Ising sawtooth chain, with J₁, J₂, J₃, J₄, J₅ and h

Each cell of an infinite sawtooth chain has spins a and b, each ±1. A prime marks a spin of the previous cell, and a double prime one of the cell before that. The energy is the sum over cells of w = J₁aa′ + J₂(ab + ab′) + J₃bb′ + J₄bb″ + J₅aa′b′ − h(a + b). Bound the least energy per cell, E₀, over all sequences, for (J₁, J₂, J₃, J₄, J₅, h) = (4, −4, 3, 1, −2, 1), (2, 2, −1, 2, −2, 2) and (−3, 3, 2, 1, 2, 4).

Write a cell (a, b) as U = ++, X = +−, Y = −+ or D = −−. A sequence is a walk v → v′ on 16 states, the last two cells, and w(x) is the cost of appending x. For any function u, u(v′) − u(v) telescopes, so E₀ ≥ min [w + u(v′) − u(v)] over all steps. Any cycle's mean cost is an upper bound, and the best u reaches the minimum mean cycle.

For (4, −4, 3, 1, −2, 1), no step is cheaper than appending U to XD, so E₀ ≥ −4 − 3 − 1 − 2 − 2 = −12. Howard's policy iteration chooses one step p from each state, at first the cheapest. It keeps the best cycle, reroutes the states that miss it, and solves u(v) = w − (cycle mean) + u(v′) along p. The next round takes the steps of least w + u(v′). The table gives each round's p, after rerouting, and its u.

v | w(U) | w(X) | w(Y) | w(D) | p₁ | u₁ | p₂ | u₂ | p₃ | u₃
UU | −4 | −2 | 10 | −4 | U | 0 | X | 16/3 | X | 0
UX | 2 | 16 | −8 | −10 | D | −16 | D | 0 | D | −11/2
UY | −8 | −6 | 14 | 0 | U | −4 | X | 4/3 | X | −4
UD | −10 | 4 | 4 | 2 | U | −8 | U | 14/3 | U | −1
XU | −6 | 0 | 8 | −2 | U | −2 | X | 22/3 | U | 3/2
XX | 0 | 18 | −10 | −8 | Y | −12 | D | 2 | Y | −5
XY | −10 | −4 | 12 | 2 | U | −6 | X | 10/3 | U | −5/2
XD | −12 | 6 | 2 | 4 | U | −10 | U | 8/3 | U | −3
YU | −4 | −2 | 10 | −4 | U | 0 | X | 16/3 | X | 0
YX | 2 | 16 | −8 | −10 | D | −16 | D | 0 | D | −11/2
YY | −8 | −6 | 14 | 0 | U | −4 | X | 4/3 | X | −4
YD | −10 | 4 | 4 | 2 | U | −8 | U | 14/3 | U | −1
DU | −6 | 0 | 8 | −2 | U | −2 | X | 22/3 | U | 3/2
DX | 0 | 18 | −10 | −8 | Y | −12 | D | 2 | Y | −5
DY | −10 | −4 | 12 | 2 | U | −6 | X | 10/3 | U | −5/2
DD | −12 | 6 | 2 | 4 | U | −10 | U | 8/3 | U | −3

Gaps are relative to the full range of the energy per cell, from the minimum to the maximum mean cycle, 51/2.
Round 1: repeating (U) gives E₀ ≤ −4. A worst step, UU → UX, gives E₀ ≥ −2 − 16 = −18, a gap of 55%.
Round 2: repeating (DUX) gives E₀ ≤ −22/3. A worst step, XX → XY, gives E₀ ≥ −10 + 10/3 − 2 = −26/3, a gap of 5.2%.
Round 3: repeating (XDUU) gives E₀ ≤ −15/2. Take u = u₃. Then no excess Δ = w + u(v′) − u(v) + 15/2 is negative:

v | u | Δ(U) | Δ(X) | Δ(Y) | Δ(D)
UU | 0 | 7/2 | 0 | 27/2 | 5/2
UX | −11/2 | 33/2 | 24 | 5/2 | 0
UY | −4 | 7/2 | 0 | 43/2 | 21/2
UD | −1 | 0 | 15/2 | 10 | 15/2
XU | 3/2 | 0 | 1/2 | 10 | 3
XX | −5 | 14 | 51/2 | 0 | 3/2
XY | −5/2 | 0 | 1/2 | 18 | 11
XD | −3 | 0 | 23/2 | 10 | 23/2
YU | 0 | 7/2 | 0 | 27/2 | 5/2
YX | −11/2 | 33/2 | 24 | 5/2 | 0
YY | −4 | 7/2 | 0 | 43/2 | 21/2
YD | −1 | 0 | 15/2 | 10 | 15/2
DU | 3/2 | 0 | 1/2 | 10 | 3
DX | −5 | 14 | 51/2 | 0 | 3/2
DY | −5/2 | 0 | 1/2 | 18 | 11
DD | −3 | 0 | 23/2 | 10 | 23/2

Δ vanishes along XD → DU → UU → UX → XD, which repeats (UUXD), so E₀ = (2J₂ − 2J₄ + 2J₅ − h)/2 = −15/2. No other cycle ties. A cheapest fault, …(UUXD) UXD (UUXD)…, pays 1/2 on DU → UX. Now vary J₂ alone. As E₀ is concave, certificates at the crossings and limits (not shown) prove the whole table.

a ground state | E₀ | range
(U) | 4 + 2J₂ | J₂ ≤ −15/2
(UUXD) | (2J₂ − 7)/2 | −15/2 ≤ J₂ ≤ −7/2
(UXD) | (2J₂ − 14)/3 | −7/2 ≤ J₂ ≤ −2
(UD) | −6 | −2 ≤ J₂ ≤ 3
(XYD) | (−12 − 2J₂)/3 | 3 ≤ J₂ ≤ 9/2
(XYYD) | (−5 − 2J₂)/2 | 9/2 ≤ J₂ ≤ 17/2
(Y) | 6 − 2J₂ | J₂ ≥ 17/2

For (2, 2, −1, 2, −2, 2), no step is cheaper than appending X to UD, so E₀ ≥ −2 − 4 − 1 − 2 − 2 = −11.

v | w(U) | w(X) | w(Y) | w(D) | p₁ | u₁ | p₂ | u₂
UU | 1 | −1 | −3 | 3 | Y | 0 | D | 2
UX | 3 | −3 | −1 | 1 | X | −6 | X | 2
UY | 1 | −1 | −3 | 3 | Y | 0 | D | 2
UD | −5 | −11 | 7 | 9 | X | −14 | X | −6
XU | −3 | 3 | −7 | 7 | Y | −4 | Y | 0
XX | −1 | 1 | −5 | 5 | Y | −6 | Y | 0
XY | −3 | 3 | −7 | 7 | Y | −4 | Y | 0
XD | −9 | −7 | 3 | 13 | U | −10 | U | −4
YU | 1 | −1 | −3 | 3 | Y | 0 | D | 2
YX | 3 | −3 | −1 | 1 | X | −6 | X | 2
YY | 1 | −1 | −3 | 3 | Y | 0 | D | 2
YD | −5 | −11 | 7 | 9 | X | −14 | X | −6
DU | −3 | 3 | −7 | 7 | Y | −4 | Y | 0
DX | −1 | 1 | −5 | 5 | Y | −6 | Y | 0
DY | −3 | 3 | −7 | 7 | Y | −4 | Y | 0
DD | −9 | −7 | 3 | 13 | U | −10 | U | −4

Gaps are relative to the full range, 18.
Round 1: repeating (Y) gives E₀ ≤ −3. A worst step, UU → UD, gives E₀ ≥ 3 − 14 = −11, a gap of 44%.
Round 2: repeating (YDXY) gives E₀ ≤ −5. Take u = u₂. Then no excess Δ = w + u(v′) − u(v) + 5 is negative:

v | u | Δ(U) | Δ(X) | Δ(Y) | Δ(D)
UU | 2 | 6 | 4 | 2 | 0
UX | 2 | 6 | 0 | 2 | 0
UY | 2 | 6 | 4 | 2 | 0
UD | −6 | 6 | 0 | 18 | 16
XU | 0 | 4 | 10 | 0 | 6
XX | 0 | 4 | 6 | 0 | 6
XY | 0 | 4 | 10 | 0 | 6
XD | −4 | 0 | 2 | 12 | 18
YU | 2 | 6 | 4 | 2 | 0
YX | 2 | 6 | 0 | 2 | 0
YY | 2 | 6 | 4 | 2 | 0
YD | −6 | 6 | 0 | 18 | 16
DU | 0 | 4 | 10 | 0 | 6
DX | 0 | 4 | 6 | 0 | 6
DY | 0 | 4 | 10 | 0 | 6
DD | −4 | 0 | 2 | 12 | 18

Δ vanishes along YD → DX → XY → YY → YD, which repeats (XYYD), so E₀ = (2J₅ + h − 2J₂ − 2J₄)/2 = −5. No other cycle ties. A cheapest fault, …(XYYD) XYYYD (XYYD)…, pays 2 on YY → YY. Now vary h ≥ 0 alone.

a ground state | E₀ | range
(XYYD) | (h − 12)/2 | 0 ≤ h ≤ 4
(UUXX) | −h | 4 ≤ h ≤ 5
(U) | 5 − 2h | h ≥ 5

For (−3, 3, 2, 1, 2, 4), no step is cheaper than appending U to XX, so E₀ ≥ −3 − 2 − 1 − 2 − 8 = −16.

v | w(U) | w(X) | w(Y) | w(D) | p₁ | u₁ | p₂ | u₂ | p₃ | u₃ | p₄ | u₄
UU | 0 | −4 | −2 | 6 | X | −10 | X | 2 | X | 2 | X | 16/3
UX | −14 | −10 | 4 | 20 | U | −10 | X | −2 | X | −2 | X | 0
UY | 2 | −2 | −4 | 4 | Y | 0 | X | 4 | X | 4 | X | 22/3
UD | −4 | 0 | −6 | 10 | Y | −4 | X | 8 | X | 8 | X | 10
XU | −2 | −2 | −4 | 8 | Y | 0 | U | 8 | X | 4 | X | 22/3
XX | −16 | −8 | 2 | 22 | U | −12 | X | 0 | X | 0 | U | 2/3
XY | 0 | 0 | −6 | 6 | Y | −2 | U | 10 | X | 6 | X | 28/3
XD | −6 | 2 | −8 | 12 | Y | −6 | Y | 10 | Y | 6 | Y | 32/3
YU | 0 | −4 | −2 | 6 | X | −10 | X | 2 | X | 2 | X | 16/3
YX | −14 | −10 | 4 | 20 | U | −10 | X | −2 | X | −2 | X | 0
YY | 2 | −2 | −4 | 4 | Y | 0 | X | 4 | X | 4 | X | 22/3
YD | −4 | 0 | −6 | 10 | Y | −4 | X | 8 | X | 8 | X | 10
DU | −2 | −2 | −4 | 8 | Y | 0 | U | 8 | X | 4 | X | 22/3
DX | −16 | −8 | 2 | 22 | U | −12 | X | 0 | X | 0 | U | 2/3
DY | 0 | 0 | −6 | 6 | Y | −2 | U | 10 | X | 6 | X | 28/3
DD | −6 | 2 | −8 | 12 | Y | −6 | Y | 10 | Y | 6 | Y | 32/3

Gaps are relative to the full range, 64/3.
Round 1: repeating (Y) gives E₀ ≤ −4. A worst step, UX → XX, gives E₀ ≥ −10 − 12 + 10 = −12, a gap of 38%.
Round 2: repeating (X) gives E₀ ≤ −8. A worst step, XU → UX, gives E₀ ≥ −2 − 2 − 8 = −12, a gap of 19%.
Round 3: repeating (X) gives E₀ ≤ −8. A worst step, XX → XU, gives E₀ ≥ −16 + 4 = −12, a gap of 19%.
Round 4: repeating (XUX) gives E₀ ≤ −28/3. Take u = u₄. Then no excess Δ = w + u(v′) − u(v) + 28/3 is negative:

v | u | Δ(U) | Δ(X) | Δ(Y) | Δ(D)
UU | 16/3 | 28/3 | 0 | 28/3 | 20
UX | 0 | 8/3 | 0 | 68/3 | 40
UY | 22/3 | 28/3 | 0 | 16/3 | 16
UD | 10 | 8/3 | 0 | 8/3 | 20
XU | 22/3 | 16/3 | 0 | 16/3 | 20
XX | 2/3 | 0 | 4/3 | 20 | 124/3
XY | 28/3 | 16/3 | 0 | 4/3 | 16
XD | 32/3 | 0 | 4/3 | 0 | 64/3
YU | 16/3 | 28/3 | 0 | 28/3 | 20
YX | 0 | 8/3 | 0 | 68/3 | 40
YY | 22/3 | 28/3 | 0 | 16/3 | 16
YD | 10 | 8/3 | 0 | 8/3 | 20
DU | 22/3 | 16/3 | 0 | 16/3 | 20
DX | 2/3 | 0 | 4/3 | 20 | 124/3
DY | 28/3 | 16/3 | 0 | 4/3 | 16
DD | 32/3 | 0 | 4/3 | 0 | 64/3

Δ vanishes along XX → XU → UX → XX, which repeats (UXX), so E₀ = (3J₁ − 2J₂ − J₃ − J₄ − J₅ − 2h)/3 = −28/3. No other cycle ties. A cheapest fault, …(UXX) X (UXX)…, pays 4/3 on XX → XX. Now vary h ≥ 0 alone.

a ground state | E₀ | range
(X) | −8 | 0 ≤ h ≤ 2
(UXX) | (−20 − 2h)/3 | 2 ≤ h ≤ 8
(UUX) | (−4 − 4h)/3 | 8 ≤ h ≤ 14
(U) | 8 − 2h | h ≥ 14